An electron in a layer with image forces and a magnetic field: Temple and Lehmann bounds

In effective atomic units, H = −½ d²/dz² − 0.25/z + 0.03125(z − 1.5)² acts in the 1D continuum region 0 < z < 3, with ψ = 0 on both walls. The 1/z term is the attraction to an image charge. A magnetic field B = 0.25 lies in the plane of the walls, and the momentum along them centres its parabola at z = 1.5. Enclose E, the lowest level.

Bounds, including intermediate ones, are rounded outwards (lower ones down, upper ones up). Gaps and percentages come from the printed numbers.

If E < ρ ≤ E₂, the second level, then (H − E)(H − ρ) ≥ 0. That gives Temple's E ≥ ⟨H⟩ − variance/(ρ − ⟨H⟩) whenever ⟨H⟩ < ρ. The terms 9/128 − 0.09375z + 0.03125z² are at least 0. Removing the wall at z = 3 lowers every level, to the Coulomb level n = 2, so E₂ ≥ −0.25²/(2·2²) ≥ −0.007813. A share 0.12 of the kinetic energy holds −0.25/z above its level n = 1, −0.03125/0.12. The other 0.88 sees the empty cavity, whose second level exceeds 2.193, so E₂ ≥ 0.88·2.193 − 0.03125/0.12 ≥ 1.669. The tangent 0.25/z ≤ (3/32)/z² + 1/6 turns the empty cavity's Bessel order 1/2 into 1/4. That function's second positive zero exceeds 5.906, so E₂ ≥ 5.906²/18 − 1/6 ≥ 1.771. Rounding down, take ρ = 1.7.

Put z = 3x and write ψ = f(x). On 0 < x < 1,
  Hf = [−64x f″ − (96 − 81x + 324x² − 324x³)f]/(1152x).
The measure is dx, and f needs f(0) = 0 and f(1) = 0. The first three basis functions are
  f₁ = x − x²,  Hf₁ = 1/36 + (59/384)x − (45/128)x² + (9/16)x³ − (9/32)x⁴
  f₂ = x² − x³,  Hf₂ = −1/9 + (1/4)x + (59/384)x² − (45/128)x³ + (9/16)x⁴ − (9/32)x⁵
  f₃ = x³ − x⁴,  Hf₃ = −(1/3)x + (7/12)x² + (59/384)x³ − (45/128)x⁴ + (9/16)x⁵ − (9/32)x⁶
i, j | ⟨fᵢ, fⱼ⟩ | ⟨fᵢ, Hfⱼ⟩ | ⟨Hfᵢ, Hfⱼ⟩
1, 1 | 1/30 | 2881/241920 | 532729/92897280
1, 2 | 1/60 | 3217/483840 | 355/65536
2, 2 | 1/105 | 1483/241920 | 2888449/255467520
1, 3 | 1/105 | 23/5376 | 299821/51093504
2, 3 | 1/168 | 521/107520 | ≈0.0116625092
3, 3 | 1/252 | 1537/354816 | ≈0.0142406427

Alone, f₁ has ⟨H⟩ = 2881/8064 ≈ 0.3573 and variance 0.04440. Subtracting 0.04440/1.343 ≈ 0.0331 gives E ≥ 0.3242.
The 2×2 secular equation 3096576ε² − 7501056ε + 2247001 = 0 has roots 0.35019 and 2.0722 (rounded up), so E ≤ 0.35019. Lehmann's vector, which maximizes the Temple bound, is near
  f = 3f₁ − f₂ = 3x − 4x² + x³,
  Hf = 7/36 + (27/128)x − (29/24)x² + (261/128)x³ − (45/32)x⁴ + (9/32)x⁵,
with ⟨H⟩ = 17761/50688 ≈ 0.3504 and variance 0.02239. Subtracting 0.02239/1.350 ≈ 0.0166 gives E ≥ 0.3338.
The 3×3 secular equation ε³ − 7.74235ε² + 13.5587ε − 3.81700 ≈ 0 has roots 0.34731, 2.0601 and 5.3350 (rounded up), so E ≤ 0.34731. Lehmann's vector is near
  f = 11f₁ + 3f₂ − 6f₃ = 11x − 8x² − 9x³ + 6x⁴,
  Hf = −1/36 + (1705/384)x − (221/32)x² + (539/128)x³ + (45/64)x⁴ − (135/32)x⁵ + (27/16)x⁶,
with ⟨H⟩ ≈ 0.34744998 and variance 4.42266e-4. Subtracting 4.42266e-4/1.35255 ≈ 0.00032699 gives E ≥ 0.347122.

More polynomials close the gap, which is given relative to Δ = E₂ − E ≈ 1.60:
functions | Ritz upper | Temple with Ritz's vector | Lehmann lower | gap/Δ | seconds
1 | 0.358 | 0.324 | 0.324 | 0.021 | 0.002
2 | 0.351 | 0.333 | 0.333 | 0.011 | 0.002
3 | 0.34731 | 0.34682 | 0.34712 | 1.2e-4 | 0.004
4 | 0.347280 | 0.347099 | 0.347192 | 5.5e-5 | 0.005
6 | 0.34727266 | 0.34727236 | 0.34727253 | 8.1e-8 | 0.02

The lower bound that each floor gives, with three functions (the last is min Hψ/ψ for a polynomial with one node):
floor | ρ | Lehmann
free atom | −0.007813 | no bound
shared kinetic energy | 1.669 | 0.347120
inverse-square tangent | 1.771 | 0.347147
local energy | 1.95 | 0.347192
At ρ = 1.7, raising the lower bound from 0.34712 to 0.34727253 closes 80% of the 3-function gap.

The lowest level of H + gz is concave in g, with slope ⟨z⟩. Local-energy bounds put it above 0.361569 at g = 0.01, above 0.332938 at g = −0.01 and below 0.347273 at g = 0. The two chords give 1.4296 ≤ ⟨z⟩ ≤ 1.4335.